Raising a lower bound with T1 and T2 operators, a few at a time: 6 electrons in 6 orbitals of the nitrite ion with its O1–N and N–O3 bonds stretched to 1.95 Å

The nitrite ion (NO₂⁻, SMILES O=N[O-], with its heavy atoms numbered from the left), with its O1–N and N–O3 bonds stretched from 1.27 to 1.95 Å. It lies in the yz plane. We keep 6 electrons in 6 delocalized RHF/6-31G orbitals, named by their main parts, and freeze the other 18. Filled in the mean field: 1 = p(O3) + pz(N) + σ(O1–N–O3), 2 = pz(N) − σ(O1–N–O3), 3 = p(O3) − pz(N) − σ(O1–N–O3). Empty: 4 = px(N), 5 = σ*(O1–N) − σ*(N–O3), 6 = σ*(O1–N) + σ*(N–O3).

Let a_p and b_p remove an up and a down electron from orbital p, and E_pq = a_p†a_q + b_p†b_q. Then H = Σ h_pq E_pq + ½ Σ (pq|rs) (E_pq E_rs − δ_qr E_ps) is defined by these rounded integrals, with h_pq = h_qp and (pq|rs) = (qp|rs) = (rs|pq). Any others are set to zero. That can drop small repulsion integrals, apart from their mean field, which we add to h. With that and the rounding, this H is only a model of the active space. Energies are in millihartree.
h11 = −2229, h22 = −2387, h33 = −2203, h44 = −2367, h55 = −1819, h66 = −1858, h12 = −2, h13 = 24, h15 = 134, h16 = 130, h23 = 71, h25 = −138, h26 = −141, h35 = −218, h36 = −212, h56 = 425
(11|11) = 540, (11|22) = 391, (11|33) = 413, (11|44) = 346, (11|55) = 402, (11|66) = 398, (22|22) = 524, (22|33) = 452, (22|44) = 532, (22|55) = 380, (22|66) = 421, (33|33) = 467, (33|44) = 491, (33|55) = 382, (33|66) = 405, (44|44) = 712, (44|55) = 353, (44|66) = 407, (55|55) = 465, (55|66) = 447, (66|66) = 457
(12|12) = 22, (13|13) = 168, (14|14) = 8, (15|15) = 29, (16|16) = 31, (23|23) = 27, (24|24) = 25, (25|25) = 73, (26|26) = 107, (34|34) = 22, (35|35) = 58, (36|36) = 46, (45|45) = 13, (46|46) = 13, (56|56) = 214
(11|12) = 31, (11|13) = 128, (11|15) = −18, (11|16) = −5, (11|23) = 7, (11|25) = 81, (11|26) = −38, (11|35) = 26, (11|36) = 46, (11|56) = −147, (22|12) = −9, (22|13) = −54, (22|15) = −31, (22|16) = −43, (22|23) = −31, (22|25) = −15, (22|26) = 94, (22|35) = 65, (22|36) = 41, (22|56) = −49, (33|13) = −44, (33|15) = −30, (33|16) = −31, (33|23) = −20, (33|25) = −11, (33|26) = 57, (33|35) = 55, (33|36) = 42, (33|56) = −27, (44|12) = −22, (44|13) = −133, (44|15) = −48, (44|16) = −62, (44|23) = −42, (44|25) = −56, (44|26) = 148, (44|35) = 93, (44|36) = 58, (55|13) = 23, (55|15) = 11, (55|16) = 15, (55|23) = 12, (55|25) = 12, (55|26) = −38, (55|35) = −18, (55|36) = −16, (66|12) = −9, (66|23) = 9, (66|35) = −6
(12|13) = 34, (12|15) = 6, (12|25) = 19, (12|26) = −22, (12|35) = 9, (12|56) = −34, (13|15) = 9, (13|16) = 27, (13|23) = 20, (13|25) = 88, (13|26) = −92, (13|35) = −26, (13|56) = −119, (14|34) = −12, (14|46) = −6, (15|23) = 16, (15|26) = −24, (15|35) = −22, (15|36) = −29, (15|56) = 31, (16|26) = −35, (16|35) = −34, (16|36) = −19, (16|56) = 17, (23|25) = 11, (23|26) = −23, (23|35) = −21, (23|36) = −9, (23|56) = 15, (24|45) = −5, (24|46) = 15, (25|26) = −52, (25|36) = 21, (25|56) = −101, (26|35) = 45, (26|36) = 26, (26|56) = 32, (34|45) = 8, (34|46) = 6, (35|36) = 33, (35|56) = −46, (36|56) = −62

E₀ is the lowest energy of this finite-basis H for 6 electrons with total spin 0. ⟨H⟩ is linear in the moments γ_pq = ⟨E_pq⟩ and Γ(pq|rs) = ⟨E_pq E_rs⟩ − δ_qr γ_ps, the spin-free one- and two-electron reduced density matrices (RDMs). As H is real, we can take the state to be real, with γ_pq = γ_qp and Γ(pq|rs) = Γ(rs|pq) = Γ(qp|sr). Minimizing ⟨H⟩ over all values of the moments that meet a chosen set of necessary conditions is a semidefinite program, and gives a lower bound (the variational 2-RDM method, or bootstrap).

Our operators are the excitations E_pq, the triplet excitations M_pq = √6 b_p†a_q, the singlet pairs S_pq = b_q a_p + b_p a_q, the triplet pairs T_pq = √6 a_q a_p, the hole pairs S† and T†, and c_p = √2 a_p and c†. The square roots only clear fractions. Averaging a state over all directions of its spin leaves γ and Γ unchanged, so we always do so, for trial states too. Then γ and Γ determine the averages of our operators' products, through ⟨a_p†a_q⟩ = γ_pq/2, ⟨a_p†b_r†b_s a_q⟩ = [2Γ(pq|rs) + Γ(ps|rq)]/6 and ⟨a_p†a_r†a_s a_q⟩ = [Γ(pq|rs) − Γ(ps|rq)]/6, and the same with a and b exchanged.

The N-representability conditions that we impose are:
- Sum rules, two for the number of electrons and one for the total spin: Σ γ_pp = 6, Σ_r Γ(pq|rr) = 5γ_pq and Σ_r Γ(pr|rq) = −γ_pq.
- The square O†O has ⟨O†O⟩ ≥ 0 for every real combination O of the operators in a chosen basis, so that their moment matrix ⟨A†B⟩ is positive semidefinite. It has a block for each type of operator, and the constant 1 counts as type E. Complete blocks give the P (S, T), Q (S†, T†) and G (E, M) conditions.

For a cubic operator O, the three-body terms cancel in the anticommutator {O†, O} = O†O + OO†, which we take as its square. So ⟨{O†, O}⟩ ≥ 0 is one more condition on the same moments (Erdahl). Cubic operators in the basis get blocks of their own, with entries ⟨{A†, B}⟩. The blocks Ec and Ma hold the products E_pq c_r (spin 1/2) and M_pq a_r (spin 3/2), and if complete they give the T2 condition. Sc and Ta hold S_pq c_r (spin 1/2) and T_pq a_r (spin 3/2), and give T1. Not all are independent, as S_pq c_r + S_qr c_p + S_rp c_q = 0.

This H is small enough to diagonalize, so we do that first. To make a trial state, we take the main kets of the exact lowest state, and optimize and round their amplitudes. This trial state, which we don't normalize, gives an upper bound. In its kets, pq creates the singlet pair a_p†b_q† + a_q†b_p†, and pp creates a_p†b_p†.
ψ = 100|14 22 33⟩ + 99|11 22 34⟩ + 62|14 25 33⟩ − 56|14 26 33⟩ − 52|11 22 45⟩ − 42|11 26 34⟩ + 39|11 25 34⟩ − 34|14 22 35⟩ + 22|15 24 33⟩ + 22|22 33 45⟩ − 19|11 25 46⟩ − 19|16 24 33⟩ − 16|14 25 36⟩ − 15|11 24 36⟩ − 15|14 22 55⟩ − 15|14 25 66⟩ + 15|25 33 46⟩ + 14|14 26 55⟩ + 13|11 33 45⟩ − 13|14 22 56⟩ − 12|11 33 46⟩ − 12|14 22 66⟩ − 12|22 34 55⟩ + 11|14 35 66⟩ − 11|33 45 66⟩ + 9|11 24 33⟩ − 9|11 34 66⟩ + 9|11 45 66⟩ + 9|22 33 46⟩ − 9|22 34 66⟩ + 8|11 22 46⟩ + 8|13 22 45⟩ − 8|13 22 46⟩ − 8|15 24 36⟩ + 8|26 34 55⟩ − 7|15 24 66⟩ + 7|22 36 45⟩ + 6|11 24 35⟩ − 6|11 34 55⟩ − 6|11 36 45⟩ − 6|14 33 66⟩ − 5|13 24 55⟩ + 5|14 22 36⟩ − 5|14 33 55⟩ + 5|16 24 55⟩ − 5|25 34 66⟩ − 4|11 24 56⟩ + 4|14 33 56⟩ + 4|14 55 66⟩ + 4|22 45 66⟩ + 4|34 55 66⟩ − 3|12 34 55⟩ + 3|12 34 56⟩ + 3|13 46 55⟩ + 3|14 23 66⟩ − 3|22 46 55⟩ + 3|24 36 55⟩ + 2|11 34 56⟩ − 2|16 22 45⟩ + 2|24 33 56⟩
Its energy is U ≈ −7695.076. The orbitals hold 1.37, 1.56, 1.37, 1.00, 0.42 and 0.28 electrons. By the gap we mean U minus the lower bound, and by a gain or loss a rise or fall of the lower bound. We also use E₀ to judge our progress and decide when to stop.

We start with every linear and quadratic operator in the basis. The bound is then −7719.82.

At each step we look for single operators or small groups that would rule out the current minimizer, and shortlist them, mainly by cheap estimates that use ψ. We try each candidate by solving again, and keep the one that raises the bound most per operator. Those that we show or work through are picked afterwards: the winner, and a sample that favours large gains and violations. Choices are made before rounding, and ties or very near ties are broken arbitrarily. Gains, losses and computed bounds follow from the rounded gaps, so a very small gain or loss shows as zero. Moments, matrix entries, weights and other diagnostics are each rounded from unrounded values, so they can disagree in the last digits, or show as zero when small. Numbers are computed in floating point unless they are called proved. Proved bounds are rounded outwards, and the windows between them come from the printed numbers. By the minimizer we mean the optimal moments, taken near their analytic centre if they aren't unique.

The dual solution is a certificate: it writes ⟨H⟩ as the bound plus nonnegative terms, such as weighted squares. A term's slack is its value in ψ, so the slacks add up to the gap and show where the bound, or ψ, falls short. In a tight certificate, an operator's square can therefore have a large weight only if the operator nearly annihilates ψ. A certificate's split into squares isn't unique, so squares that we quote in different places can come from different splits.

Step 1. The gap is 24.74. We try 26 candidates, and show 7.
Slack in each block or other part of the certificate, leaving out any that rounds to zero: E 13.1, M 4.7, S 1.3, S† 3.4, T 1.1, T† 1.1.
The off-diagonal moments that lower the minimizer's energy most, relative to ψ, are Γ(13|25) = −0.33 (−0.22 in ψ; coefficient 176 in ⟨H⟩, counting every term with this moment), Γ(13|26) = 0.27 (0.18 in ψ; coefficient −184 in ⟨H⟩), Γ(26|44) = −0.384 (−0.358 in ψ; coefficient 296 in ⟨H⟩) and γ56 = −0.178 (−0.170 in ψ; coefficient 850 in ⟨H⟩).
Gains from some candidates: E21c4, E23c4, E24c1, E34c1 and E63c4 → 0.50; M22a5, M22a6, M42a4, M44a5 and M44a6 → 0.38; S12c4, S23c4, S24c1, S24c3 and S46c1 → 0.47; S44c6 → 0.00; T12a4, T13a4, T14a6, T23a4 and T24a6 → 0.38; T13a5, T15a6, T23a5, T25a6 and T35a6 → 0.38; T15a6, T23a5, T25a6 and T35a6 → 0.30.
A larger group can help where its members can't. So when progress is slow, we may also add many of a block's operators at once, and repeatedly drop those that the certificate needs least. Of the groups along the way that are small enough for one step (never over 14) and keep over 15% of the gain that the pruning starts with, we take the one that gains most per operator. Blocks that are hardly violated or lack fewer than four operators are left out. A dash means that the operators added gain too little to be worth pruning, or that pruning left no such group. In blocks Ec, Ma and Sc the pruning starts from only 64 of the missing operators.
block | lowest eigenvalue if complete | missing operators | gain from all | group left by pruning | its gain | per operator
Ec | −0.25 | 216 | 20.32 | – | – | –
Ma | −0.29 | 90 | 9.04 | – | – | –
Sc | −0.28 | 90 | 12.78 | S11c2, S12c6, S13c2, S16c2, S22c5, S23c6, S25c6, S26c5, S33c2, S55c2, S66c1, S66c2, S66c3 | 1.56 | 0.12
Ta | −0.078 | 20 | 1.13 | T12a6, T13a5, T13a6, T15a6, T23a5, T23a6, T25a6, T35a6 | 0.72 | 0.090
We keep S11c2, S12c6, S13c2, S16c2, S22c5, S23c6, S25c6, S26c5, S33c2, S55c2, S66c1, S66c2 and S66c3.

Step 2. The gap is 23.18. We try 49 candidates, and show 6.
Gains from some candidates: M11a4, M54a5 and M64a6 → 0.06; S11c6 → 0.09; S12c5, S15c2 and S35c2 → 1.17; S15c6 → 0.09; S33c5 → 0.19; S44c6 → 0.09.
We again add many operators at once and prune them. In blocks Ec, Ma and Sc the pruning starts from only 64 of the missing operators.
block | lowest eigenvalue if complete | missing operators | gain from all | group left by pruning | its gain | per operator
Ec | −0.22 | 216 | 18.76 | E12c3, E15c1, E15c3, E32c1, E33c1, E35c1, E35c3, E42c4, E43c4, E44c2, E44c5, E45c4, E46c4 | 0.52 | 0.040
Ma | −0.31 | 90 | 7.55 | M13a4, M14a5, M14a6, M22a4, M31a4, M33a4, M34a5, M34a6, M54a5, M54a6, M64a5, M64a6 | 1.75 | 0.15
Sc | −0.27 | 77 | 11.22 | S15c2, S22c3, S23c5, S35c6, S36c2 | 2.27 | 0.45
Ta | −0.085 | 20 | 0.78 | – | – | –
We keep S15c2, S22c3, S23c5, S35c6 and S36c2.

If a square averages to −v at the minimizer, forcing it up to zero should raise the bound by about kv²/2, where k is its stiffness. A new operator often gains more than that, since it allows other squares too. One extra solve gives the stiffness of every square: 1/k = gᵀ(∇²Φ)⁻¹g, where g is the gradient of that average with respect to the independent moments, and Φ = −μ Σ log det is the interior-point solver's barrier, summed over the blocks and scalar inequalities, at the central path's point with μ = gap/200.

Step 3. The gap is 20.91. We try 50 candidates, and show 6.
Terms with most slack, taking at most one from each block: the square of E11 + 0.77 E55 − 0.67 E26 − 3.3 + … with weight 199 has 8.
The minimizer has Γ(22|33) = 1.93 (2.07 in ψ) and γ11 = 1.43 (1.37 in ψ). For A = T23a5, B = T12a6 and C = T13a5,
⟨{A†, A}⟩ = 6 − 3γ22 − 3γ33 − 3γ55 + Γ(22|33) + Γ(22|55) − Γ(23|32) − Γ(25|52) + Γ(33|55) − Γ(35|53) = 0.121
⟨{A†, B}⟩ = −Γ(13|65) + Γ(15|63) = −0.091, ⟨{B†, B}⟩ = 6 − 3γ11 − 3γ22 − 3γ66 + Γ(11|22) + Γ(11|66) − Γ(12|21) − Γ(16|61) + Γ(22|66) − Γ(26|62) = 0.196
⟨{A†, C}⟩ = −3γ12 + Γ(12|33) + Γ(12|55) − Γ(13|32) − Γ(15|52) = −0.144, ⟨{B†, C}⟩ = Γ(23|65) − Γ(25|63) = −0.131, ⟨{C†, C}⟩ = 6 − 3γ11 − 3γ33 − 3γ55 + Γ(11|33) + Γ(11|55) − Γ(13|31) − Γ(15|51) + Γ(33|55) − Γ(35|53) = 0.45
So O = A + 0.7B + 0.5C has ⟨{O†, O}⟩ = −0.034, against 0.058 in ψ.
Adding T12a6, T13a5 and T23a5 would give the enlarged matrix the lowest eigenvalue −0.019, whose eigenvector's square has stiffness 130, which suggests a gain of 0.02. They gain 0.03, though none of them helps alone.
Other candidates:
add | lowest eigenvector of the enlarged matrix | eigenvalue −v | eigenvector's square in ψ | k | kv²/2 | gain
S13c5 | 0.5 S13c2 + 0.5 S13c5 + 0.3 S11c2 + 0.3 S33c2 + … | −0.057 | 0.062 | 120 | 0.19 | 0.25
S15c3, S33c5 | 0.6 S13c2 − 0.4 S15c3 + 0.4 S33c5 − 0.3 S36c2 + … | −0.090 | 0.031 | 130 | 0.53 | 0.89
S33c5, S55c3 | 0.6 S33c5 + 0.5 S13c2 − 0.4 S23c5 + 0.3 S55c3 + … | −0.10 | 0.073 | 47 | 0.24 | 0.59
S35c2 | 0.6 S35c2 − 0.4 S16c2 − 0.4 S55c2 − 0.3 S13c2 + … | −0.044 | 0.036 | 130 | 0.13 | 0.23
S44c3, S44c5, S44c6 | 0.6 S44c6 + 0.4 S23c6 − 0.3 S44c5 − 0.3 S44c3 + … | −0.11 | 0.022 | 18 | 0.11 | 0.26
We keep S15c3 and S33c5. The new certificate has S33c5 in the square of S15c3 − 0.96 S13c2 + 0.77 S36c2 − 0.62 S33c5 + …, with weight 4.2, and its cross terms with S33c5 supply 10 of the coefficient 46 of Γ(13|55) in ⟨H⟩.

Step 4. The gap is 20.02. We try 42 candidates, and show 10.
The minimizer has γ11 = 1.43 (1.37 in ψ) and Γ(34|43) = −0.08 (−0.23 in ψ; coefficient 22 in ⟨H⟩). For A = T14a6, B = T34a5 and C = T24a6,
⟨{A†, A}⟩ = 6 − 3γ11 − 3γ44 − 3γ66 + Γ(11|44) + Γ(11|66) − Γ(14|41) − Γ(16|61) + Γ(44|66) − Γ(46|64) = 0.153
⟨{A†, B}⟩ = Γ(13|65) − Γ(15|63) = 0.093, ⟨{B†, B}⟩ = 6 − 3γ33 − 3γ44 − 3γ55 + Γ(33|44) + Γ(33|55) − Γ(34|43) − Γ(35|53) + Γ(44|55) − Γ(45|54) = 0.181
⟨{A†, C}⟩ = −3γ12 + Γ(12|44) + Γ(12|66) − Γ(14|42) − Γ(16|62) = 0.174, ⟨{B†, C}⟩ = Γ(23|65) − Γ(25|63) = −0.123, ⟨{C†, C}⟩ = 6 − 3γ22 − 3γ44 − 3γ66 + Γ(22|44) + Γ(22|66) − Γ(24|42) − Γ(26|62) + Γ(44|66) − Γ(46|64) = 0.47
So O = A − 0.8B − 0.6C has ⟨{O†, O}⟩ = −0.038, against 0.070 in ψ.
Adding T14a6, T24a6 and T34a5 would give eigenvalue −0.020 and stiffness 120, so we expect 0.02. They gain 0.04, though none of them helps alone.
Other candidates:
add | eigenvector | −v | in ψ | k | kv²/2 | gain
S11c3, S33c1 | 0.7 S13c2 − 0.3 S11c3 + 0.3 S33c1 + 0.3 S33c2 + … | −0.068 | 0.049 | 66 | 0.15 | 0.53
S35c1 | 0.4 S35c1 + 0.4 S15c2 − 0.4 S23c5 + 0.3 S15c3 + … | −0.023 | 0.046 | 280 | 0.07 | 0.19
S35c2 | 0.6 S35c2 − 0.5 S16c2 − 0.4 S55c2 + 0.3 S66c2 + … | −0.048 | 0.035 | 120 | 0.14 | 0.26
S36c1 | 0.5 S36c1 − 0.4 S15c2 − 0.4 S15c3 − 0.3 S12c6 + … | −0.044 | 0.025 | 280 | 0.27 | 0.44
S36c5 | 0.6 S15c2 + 0.4 S16c2 + 0.3 S12c6 + 0.3 S36c5 + … | −0.025 | 0.061 | 320 | 0.10 | 0.23
S44c5 | 0.4 S16c2 + 0.4 S44c5 − 0.4 S12c6 + 0.3 S22c5 + … | −0.035 | 0.037 | 100 | 0.06 | 0.15
S55c3 | 0.5 S33c5 + 0.4 S13c2 − 0.3 S23c5 + 0.3 S55c3 + … | −0.045 | 0.045 | 72 | 0.07 | 0.26
S66c5 | 0.5 S15c2 + 0.5 S23c6 − 0.4 S36c2 + 0.09 S66c5 + … | −0.011 | 0.028 | 730 | 0.04 | 0.14
T12a6, T13a5, T23a5 | 0.7 T23a5 + 0.6 T12a6 + 0.4 T13a5 | −0.020 | 0.032 | 120 | 0.02 | 0.04
We keep S36c1.

Step 5. The gap is 19.58. We try 42 candidates, and show 14.
(a) The minimizer has γ11 = 1.43 (1.37 in ψ) and Γ(11|56) = −0.29 (−0.25 in ψ; coefficient −294 in ⟨H⟩). For A = S11c5, B = S11c6, C = S11c3 and D = S55c3,
⟨{A†, A}⟩ = 8 − 8γ11 − 4γ55 + 4Γ(11|11) + 4Γ(11|55) = 0.677
⟨{A†, B}⟩ = −4γ56 + 4Γ(11|56) = −0.397, ⟨{B†, B}⟩ = 8 − 8γ11 − 4γ66 + 4Γ(11|11) + 4Γ(11|66) = 0.55
⟨{A†, C}⟩ = −4γ35 + 4Γ(11|35) = −0.721, ⟨{B†, C}⟩ = −4γ36 + 4Γ(11|36) = −0.22, ⟨{C†, C}⟩ = 8 − 8γ11 − 4γ33 + 4Γ(11|11) + 4Γ(11|33) = 1.79
⟨{A†, D}⟩ = −4Γ(13|15) = 0.47, ⟨{B†, D}⟩ = 0, ⟨{C†, D}⟩ = 4Γ(15|15) = −0.41, ⟨{D†, D}⟩ = 8 − 4γ33 − 8γ55 + 4Γ(33|55) + 4Γ(55|55) = 1.48
So O = A + 0.8B + 0.4C − 0.2D has ⟨{O†, O}⟩ = −0.10, against 0.11 in ψ.
Adding S11c3, S11c5, S11c6 and S55c3 would give eigenvalue −0.14 and stiffness 43, so we expect 0.42. They gain 1.65.
(b) The minimizer has γ11 = 1.43 (1.37 in ψ). For A = S11c5, B = S11c6 and C = S11c3,
⟨{A†, A}⟩ = 8 − 8γ11 − 4γ55 + 4Γ(11|11) + 4Γ(11|55) = 0.677
⟨{A†, B}⟩ = −4γ56 + 4Γ(11|56) = −0.397, ⟨{B†, B}⟩ = 8 − 8γ11 − 4γ66 + 4Γ(11|11) + 4Γ(11|66) = 0.551
⟨{A†, C}⟩ = −4γ35 + 4Γ(11|35) = −0.721, ⟨{B†, C}⟩ = −4γ36 + 4Γ(11|36) = −0.215, ⟨{C†, C}⟩ = 8 − 8γ11 − 4γ33 + 4Γ(11|11) + 4Γ(11|33) = 1.79
So O = A + 0.9B + 0.5C has ⟨{O†, O}⟩ = −0.058, against 0.15 in ψ.
Adding S11c3, S11c5 and S11c6 would give eigenvalue −0.11 and stiffness 62, so we expect 0.38. They gain 1.14, and separately they gain 0.24, 0.24 and 0.28.
Gains from other candidates: S11c3 → 0.24; S11c3, S33c1 and S55c3 → 0.90; S11c6 → 0.28; S12c5 → 0.38; S13c5 → 0.09; S13c6 → 0.14; S22c6 → 0.13; S25c1 → 0.38; S35c2 → 0.29; S55c3 → 0.31; S56c3 → 0.17; T14a6, T24a6, T34a5 and T45a6 → 0.14.
We keep S11c3, S11c5, S11c6 and S55c3. To see why S11c5 and S11c3 go together, note that S11c5|11 22 45⟩ = S11c3|11 22 34⟩. These kets have amplitudes −52 and 99 in ψ, so they cancel in S11c5 + 0.53 S11c3. Its square averages to 0.44 in ψ, against 0.67 for S11c5 alone. The new certificate has S11c3 in the square of S26c5 + 0.92 S25c6 + 0.7 S11c5 + 0.32 S11c3 + …, with weight 5.8, and its cross terms with S11c3 supply 11 of the coefficient 52 of Γ(11|35) in ⟨H⟩.

Step 6. The gap is 17.93. We try 39 candidates, and show 8.
The minimizer has Γ(11|11) = 0.95 (0.81 in ψ). For A = M11a3, B = M41a4 and C = M22a3,
⟨{A†, A}⟩ = 3γ11 − 3Γ(11|11) − Γ(11|33) − 2Γ(13|31) = 1.355
⟨{A†, B}⟩ = −Γ(13|44) − 2Γ(14|43) = −1.3424, ⟨{B†, B}⟩ = 3γ44 − Γ(11|44) − 2Γ(14|41) − 3Γ(44|44) = 1.446
⟨{A†, C}⟩ = −Γ(11|22) − 2Γ(12|21) = −0.360, ⟨{B†, C}⟩ = 0, ⟨{C†, C}⟩ = 3γ22 − 3Γ(22|22) − Γ(22|33) − 2Γ(23|32) = 1.08
So O = A + 0.9B + 0.33C has ⟨{O†, O}⟩ = −0.010, against 0.32 in ψ.
Adding M11a3, M22a3 and M41a4 would give eigenvalue −0.0056 and stiffness 56, so we expect less than 0.01. They gain 0.00.
Other candidates:
add | eigenvector | −v | in ψ | k | kv²/2 | gain
S13c5 | 0.6 S13c5 + 0.4 S13c2 + 0.3 S11c2 + 0.3 S11c5 + … | −0.044 | 0.018 | 280 | 0.27 | 0.35
S25c1 | 0.4 S12c6 − 0.4 S25c1 − 0.3 S66c2 − 0.3 S23c6 + … | −0.032 | 0.031 | 470 | 0.24 | 0.40
S33c1 | 0.6 S13c2 − 0.3 S15c3 + 0.3 S33c1 − 0.3 S11c3 + … | −0.058 | 0.034 | 100 | 0.17 | 0.43
S35c1 | 0.5 S35c1 − 0.4 S13c2 − 0.3 S11c5 + 0.3 S36c1 + … | −0.038 | 0.017 | 290 | 0.21 | 0.35
S44c5 | 0.4 S12c6 − 0.3 S26c5 − 0.3 S16c2 − 0.3 S44c5 + … | −0.032 | 0.027 | 360 | 0.18 | 0.39
S56c1 | 0.3 S16c2 − 0.3 S56c1 − 0.3 S35c6 − 0.3 S26c5 + … | −0.040 | 0.041 | 340 | 0.27 | 0.41
S56c3 | 0.4 S35c6 − 0.4 S13c2 − 0.3 S11c6 + 0.3 S56c3 + … | −0.024 | 0.033 | 410 | 0.12 | 0.23
We keep S33c1. Note that S11c3|11 22 34⟩ = S33c1|14 22 33⟩. These kets have amplitudes 99 and 100 in ψ, so they cancel in S11c3 − 0.99 S33c1. Its square averages to 0.28 in ψ, against 1.4 for S11c3 alone.

Step 7. The gap is 17.50. We try 39 candidates, and show 8.
The minimizer has γ11 = 1.43 (1.37 in ψ) and Γ(33|44) = 1.22 (1.37 in ψ). For A = T14a5, B = T34a6 and C = T45a6,
⟨{A†, A}⟩ = 6 − 3γ11 − 3γ44 − 3γ55 + Γ(11|44) + Γ(11|55) − Γ(14|41) − Γ(15|51) + Γ(44|55) − Γ(45|54) = 0.128
⟨{A†, B}⟩ = Γ(13|56) − Γ(16|53) = 0.188, ⟨{B†, B}⟩ = 6 − 3γ33 − 3γ44 − 3γ66 + Γ(33|44) + Γ(33|66) − Γ(34|43) − Γ(36|63) + Γ(44|66) − Γ(46|64) = 0.358
⟨{A†, C}⟩ = −3γ16 − Γ(14|46) − Γ(15|56) + Γ(16|44) + Γ(16|55) = −0.071, ⟨{B†, C}⟩ = 3γ35 + Γ(34|45) − Γ(35|44) − Γ(35|66) + Γ(36|65) = −0.566, ⟨{C†, C}⟩ = 6 − 3γ44 − 3γ55 − 3γ66 + Γ(44|55) + Γ(44|66) − Γ(45|54) − Γ(46|64) + Γ(55|66) − Γ(56|65) = 1.76
So O = A − 0.9B − 0.2C has ⟨{O†, O}⟩ = −0.025, against 0.12 in ψ.
Adding T14a5, T34a6 and T45a6 would give eigenvalue −0.015 and stiffness 190, so we expect 0.02. They gain 0.02, though none of them helps alone.
Other candidates:
add | eigenvector | −v | in ψ | k | kv²/2 | gain
S12c5 | 0.4 S12c5 + 0.4 S12c6 − 0.4 S66c2 − 0.3 S23c6 + … | −0.033 | 0.033 | 390 | 0.21 | 0.37
S22c1 | 0.5 S11c6 + 0.4 S11c5 + 0.3 S15c2 + 0.1 S22c1 + … | −0.018 | 0.019 | 320 | 0.05 | 0.11
S22c6 | 0.5 S16c2 + 0.5 S22c6 − 0.4 S12c6 + 0.3 S23c5 + … | −0.031 | 0.043 | 130 | 0.06 | 0.15
S25c1 | 0.4 S12c6 − 0.4 S25c1 − 0.3 S66c2 − 0.3 S22c5 + … | −0.033 | 0.034 | 420 | 0.23 | 0.37
S25c3 | 0.4 S25c3 + 0.4 S55c2 + 0.4 S23c5 + 0.3 S16c2 + … | −0.032 | 0.033 | 300 | 0.15 | 0.26
S55c1 | 0.5 S55c3 − 0.4 S55c1 − 0.3 S23c6 − 0.3 S35c6 + … | −0.043 | 0.046 | 100 | 0.09 | 0.25
S56c1 | 0.3 S56c1 − 0.3 S16c2 + 0.3 S35c6 + 0.3 S26c5 + … | −0.041 | 0.038 | 340 | 0.29 | 0.40
We keep S56c1. The new certificate has S56c1 in the square of S15c2 − 0.96 S35c6 + 0.75 S16c2 − 0.71 S26c5 − 0.51 S56c1 + …, with weight 3.9, and its cross terms with S56c1 supply −2.8 of the coefficient −18 of Γ(12|66) in ⟨H⟩.

Step 8. The gap is 17.10. We try 32 candidates, and show 9.
Slack by part: E 9.9, M 0.8, S 1.2, S† 1.8, T 0.9, Sc 2.5.
add | eigenvector | −v | in ψ | k | kv²/2 | gain
S15c6 | 0.5 S66c2 + 0.4 S15c6 − 0.3 S55c2 − 0.3 S16c2 + … | −0.013 | 0.062 | 430 | 0.04 | 0.08
S23c1 | 0.6 S13c2 − 0.4 S23c6 + 0.4 S33c5 + 0.07 S23c1 + … | −0.0034 | 0.027 | 1100 | 0.01 | 0.05
S25c3 | 0.4 S25c3 + 0.4 S16c2 + 0.4 S23c5 + 0.3 S55c2 + … | −0.034 | 0.026 | 310 | 0.18 | 0.30
S33c6 | 0.5 S33c6 + 0.3 S33c5 − 0.3 S16c2 + 0.3 S12c6 + … | −0.047 | 0.029 | 81 | 0.09 | 0.20
S35c2 | 0.5 S35c2 − 0.5 S16c2 − 0.3 S55c2 + 0.3 S12c6 + … | −0.042 | 0.025 | 210 | 0.19 | 0.30
S44c5 | 0.3 S16c2 + 0.3 S33c5 + 0.3 S44c5 − 0.3 S12c6 + … | −0.033 | 0.022 | 360 | 0.20 | 0.34
S44c6 | 0.4 S25c6 − 0.4 S13c2 − 0.4 S11c6 − 0.1 S44c6 + … | −0.0062 | 0.017 | 460 | 0.01 | 0.05
S55c1 | 0.4 S55c3 − 0.4 S55c1 + 0.3 S15c2 − 0.3 S36c2 + … | −0.036 | 0.038 | 100 | 0.06 | 0.18
T12a3, T12a5, T23a6 | 0.8 T23a6 + 0.6 T12a5 + 0.1 T12a3 | −0.012 | 0.060 | 170 | 0.01 | 0.02
We keep S44c5.

Step 9. The gap is 16.76. We try 33 candidates, and show 7.
add | eigenvector | −v | in ψ | k | kv²/2 | gain
S16c3 | 0.6 S16c3 + 0.4 S11c5 + 0.3 S15c3 + 0.2 S16c2 + … | −0.020 | 0.011 | 400 | 0.08 | 0.14
S25c1 | 0.4 S12c6 − 0.4 S23c6 − 0.3 S25c1 − 0.3 S22c5 + … | −0.016 | 0.028 | 690 | 0.09 | 0.18
S33c6 | 0.6 S33c6 + 0.5 S33c5 + 0.3 S23c6 − 0.3 S36c2 + … | −0.065 | 0.018 | 97 | 0.20 | 0.44
S55c1 | 0.5 S55c3 − 0.4 S55c1 − 0.3 S36c2 − 0.3 S23c5 + … | −0.041 | 0.037 | 98 | 0.08 | 0.21
S55c6 | 0.6 S15c2 − 0.5 S36c2 + 0.3 S66c2 − 0.09 S55c6 + … | −0.0072 | 0.020 | 590 | 0.02 | 0.06
T12a3, T12a5, T23a6 | 0.8 T23a6 + 0.6 T12a5 + 0.1 T12a3 | −0.018 | 0.059 | 170 | 0.03 | 0.02
T14a5, T34a6, T45a6 | 0.8 T14a5 − 0.6 T34a6 − 0.1 T45a6 | −0.018 | 0.059 | 170 | 0.03 | 0.02
We keep S33c6.

Step 10. The gap is 16.32. We try 34 candidates, and show 6.
add | eigenvector | −v | in ψ | k | kv²/2 | gain
S13c5 | 0.7 S13c5 − 0.3 S33c6 − 0.3 S55c2 + 0.2 S35c6 + … | −0.042 | 0.021 | 290 | 0.26 | 0.30
S25c3 | 0.5 S16c2 + 0.4 S25c3 + 0.4 S23c5 − 0.3 S12c6 + … | −0.028 | 0.018 | 460 | 0.18 | 0.31
S35c2 | 0.6 S16c2 − 0.5 S35c2 − 0.3 S12c6 − 0.2 S15c2 + … | −0.036 | 0.018 | 270 | 0.17 | 0.31
S55c1 | 0.5 S55c3 − 0.4 S55c1 − 0.3 S36c2 − 0.2 S35c6 + … | −0.047 | 0.039 | 82 | 0.09 | 0.21
S55c6 | 0.6 S15c2 − 0.5 S36c2 − 0.3 S11c5 − 0.05 S55c6 + … | −0.0020 | 0.018 | 680 | <0.01 | 0.02
T24a5, T24a6, T34a5 | 0.6 T24a6 − 0.6 T24a5 + 0.5 T34a5 | −0.0035 | 0.018 | 190 | <0.01 | 0.00
We keep S25c3. Note that S23c5|14 25 33⟩ = −0.5 S25c3|14 25 33⟩. So this ket of ψ is annihilated by S23c5 + 0.5 S25c3. Its square averages to 0.29 in ψ, against 0.50 for S23c5 alone. The new certificate has S25c3 in the square of S16c2 + 0.88 S23c5 − 0.67 S26c5 + 0.57 S25c3 − 0.43 S35c6 + …, with weight 5.8, and its cross terms with S25c3 supply −2.8 of the coefficient −18 of Γ(23|36) in ⟨H⟩.

Step 11. The gap is 16.01. We try 35 candidates, and show 8.
add | eigenvector | −v | in ψ | k | kv²/2 | gain
S12c5 | 0.4 S23c6 − 0.4 S12c5 − 0.3 S12c6 − 0.3 S16c2 + … | −0.024 | 0.027 | 410 | 0.12 | 0.20
S13c5 | 0.6 S13c5 − 0.4 S33c6 + 0.3 S35c6 − 0.2 S33c5 + … | −0.041 | 0.024 | 260 | 0.22 | 0.32
S15c6 | 0.4 S15c6 + 0.4 S33c5 + 0.3 S26c5 + 0.3 S11c5 + … | −0.015 | 0.029 | 470 | 0.05 | 0.11
S16c3 | 0.6 S16c3 + 0.4 S11c5 + 0.3 S15c3 − 0.3 S33c6 + … | −0.039 | 0.015 | 200 | 0.15 | 0.28
S55c1 | 0.5 S55c3 − 0.4 S55c1 − 0.3 S36c2 − 0.3 S11c5 + … | −0.050 | 0.037 | 88 | 0.11 | 0.29
S56c3 | 0.5 S56c3 + 0.4 S55c2 + 0.4 S33c6 + 0.3 S23c6 + … | −0.034 | 0.026 | 260 | 0.15 | 0.23
T12a5, T13a6, T23a6 | 0.7 T12a5 + 0.6 T23a6 + 0.4 T13a6 | −0.014 | 0.040 | 250 | 0.02 | 0.03
T14a5, T24a5, T34a6 | 0.7 T34a6 − 0.6 T14a5 + 0.4 T24a5 | −0.014 | 0.040 | 250 | 0.02 | 0.03
We keep S13c5. The new certificate has S13c5 in the square of S13c5 − 0.48 S33c6 + 0.4 S35c6 + 0.36 S13c2 + …, with weight 7.6.

Step 12. The gap is 15.69. We try 34 candidates, and show 6.
add | eigenvector | −v | in ψ | k | kv²/2 | gain
S12c5 | 0.4 S12c5 − 0.3 S23c6 + 0.3 S13c5 − 0.3 S66c2 + … | −0.021 | 0.027 | 690 | 0.15 | 0.24
S36c5 | 0.5 S36c5 − 0.4 S23c6 − 0.3 S33c6 + 0.3 S16c2 + … | −0.032 | 0.036 | 330 | 0.17 | 0.28
S44c3 | 0.5 S44c3 − 0.4 S33c5 − 0.3 S23c6 − 0.3 S13c2 + … | −0.032 | 0.016 | 75 | 0.04 | 0.12
S55c1 | 0.5 S55c3 − 0.4 S55c1 + 0.3 S25c3 − 0.3 S36c2 + … | −0.046 | 0.034 | 120 | 0.13 | 0.31
S56c3 | 0.5 S56c3 + 0.4 S23c6 + 0.3 S33c6 + 0.3 S55c2 + … | −0.032 | 0.028 | 320 | 0.16 | 0.28
T12a5, T13a6, T23a6 | 0.7 T12a5 + 0.6 T23a6 + 0.4 T13a6 | −0.0048 | 0.040 | 270 | <0.01 | 0.00
We keep S55c1. Note that (S55c3)†|11 22 34⟩ = (S55c1)†|14 22 33⟩. These kets have amplitudes 99 and 100 in ψ, so they cancel in the adjoint of S55c3 − 0.99 S55c1. Its square averages to 0.15 in ψ, against 1.2 for S55c3 alone.

Step 13. The gap is 15.38. We try 28 candidates, and show 8.
Terms with most slack: the square of E11 + 0.81 E55 − 0.74 E26 − 3.38 + … with weight 172 has 7.0.
add | eigenvector | −v | in ψ | k | kv²/2 | gain
S12c3 | 0.5 S13c2 + 0.4 S13c5 − 0.4 S23c6 − 0.08 S12c3 + … | −0.0039 | 0.033 | 470 | <0.01 | 0.04
S15c6 | 0.5 S15c6 − 0.3 S36c2 + 0.3 S33c5 − 0.3 S35c6 + … | −0.022 | 0.033 | 310 | 0.08 | 0.16
S16c3 | 0.6 S16c3 + 0.4 S16c2 + 0.3 S15c3 − 0.3 S33c6 + … | −0.030 | 0.013 | 260 | 0.12 | 0.24
S22c1 | 0.5 S12c6 − 0.3 S25c6 − 0.3 S23c5 − 0.1 S22c1 + … | −0.0082 | 0.021 | 470 | 0.02 | 0.06
S36c5 | 0.4 S36c5 − 0.4 S23c6 − 0.3 S33c6 + 0.3 S16c2 + … | −0.030 | 0.031 | 370 | 0.17 | 0.30
S44c3 | 0.5 S23c6 − 0.4 S44c3 + 0.3 S33c5 + 0.3 S13c2 + … | −0.020 | 0.013 | 140 | 0.03 | 0.10
S55c6 | 0.5 S15c2 − 0.5 S36c2 − 0.3 S25c6 − 0.09 S55c6 + … | −0.0051 | 0.018 | 1400 | 0.02 | 0.05
S56c3 | 0.5 S56c3 + 0.4 S55c2 + 0.4 S33c6 + 0.4 S23c6 + … | −0.031 | 0.025 | 360 | 0.17 | 0.30
We keep S36c5. The new certificate has S36c5 in the square of S23c6 − 0.92 S36c5 + 0.65 S55c2 + 0.64 S33c6 + …, with weight 4.4.

At steps 3 and 8 we also tried adding many operators at once and pruning them, but got no better small group. With 33 operators added, the bound is −7710.16 and the gap is 15.08. We stop here, after trying two more steps and undoing them, because they gain little per operator. The first one's best candidate, S13c6, would gain only 0.21. Adding many operators at once and pruning them gives no better small group.

To judge what completing one block would gain, we can add up kv²/2 over the negative eigenvectors that it would have at the last minimizer:
block | lowest eigenvalue | Σ kv²/2 | gain
Ec | −0.12 | 17 | 10.69
Ma | −0.23 | 4.3 | 1.97
Sc | −0.19 | 3.0 | 3.12
Ta | −0.062 | 0.85 | 0.61
Completing every cubic block would leave a gap of 4.24.

To see which of the first 12 choices still matter, we take each out of the final basis in turn:
operators | gain when added | loss if removed now
S11c2, S12c6, S13c2, S16c2, S22c5, S23c6, S25c6, S26c5, S33c2, S55c2, S66c1, S66c2, S66c3 | 1.56 | 7.69
S15c2, S22c3, S23c5, S35c6, S36c2 | 2.27 | 3.85
S15c3, S33c5 | 0.89 | 1.37
S36c1 | 0.44 | 0.64
S11c3, S11c5, S11c6, S55c3 | 1.65 | 2.46
S33c1 | 0.43 | 0.32
S56c1 | 0.40 | 0.31
S44c5 | 0.34 | 0.82
S33c6 | 0.44 | 0.91
S25c3 | 0.31 | 0.36
S13c5 | 0.32 | 0.39
S55c1 | 0.31 | 0.33

The sum-of-squares certificate for the conditions that we chose, rounded to rational numbers and verified in exact arithmetic, proves E₀ ≥ −7710.16. These are some of its main squares:
weight | operator | slack
13 | S16c2 − 0.4 S35c6 + 0.37 S23c5 + 0.34 S15c3 + … | 0.6
10 | S13c5 − 0.38 S33c6 + 0.37 S15c3 + 0.33 S35c6 + … | 0.3
8.7 | S15c2 − 0.66 S23c5 − 0.61 S36c1 − 0.55 S36c2 + … | 0.3
6.4 | S23c6 − 0.66 S36c5 + 0.51 S23c5 + 0.5 S33c6 + … | 0.4
5.2 | S26c5 + 0.83 S66c2 + 0.81 S11c5 + 0.72 S11c6 + … | 0.4
4.0 | S55c2 − 0.78 S35c6 + 0.6 S33c5 + 0.57 S13c2 + … | 0.4

With the trial state, we have proved −7710.16 ≤ E₀ ≤ −7695.07, a window of 15.09. Our earlier diagonalization gave E₀ ≈ −7695.64, so the lower bound is off by 14.52 and the upper by 0.57.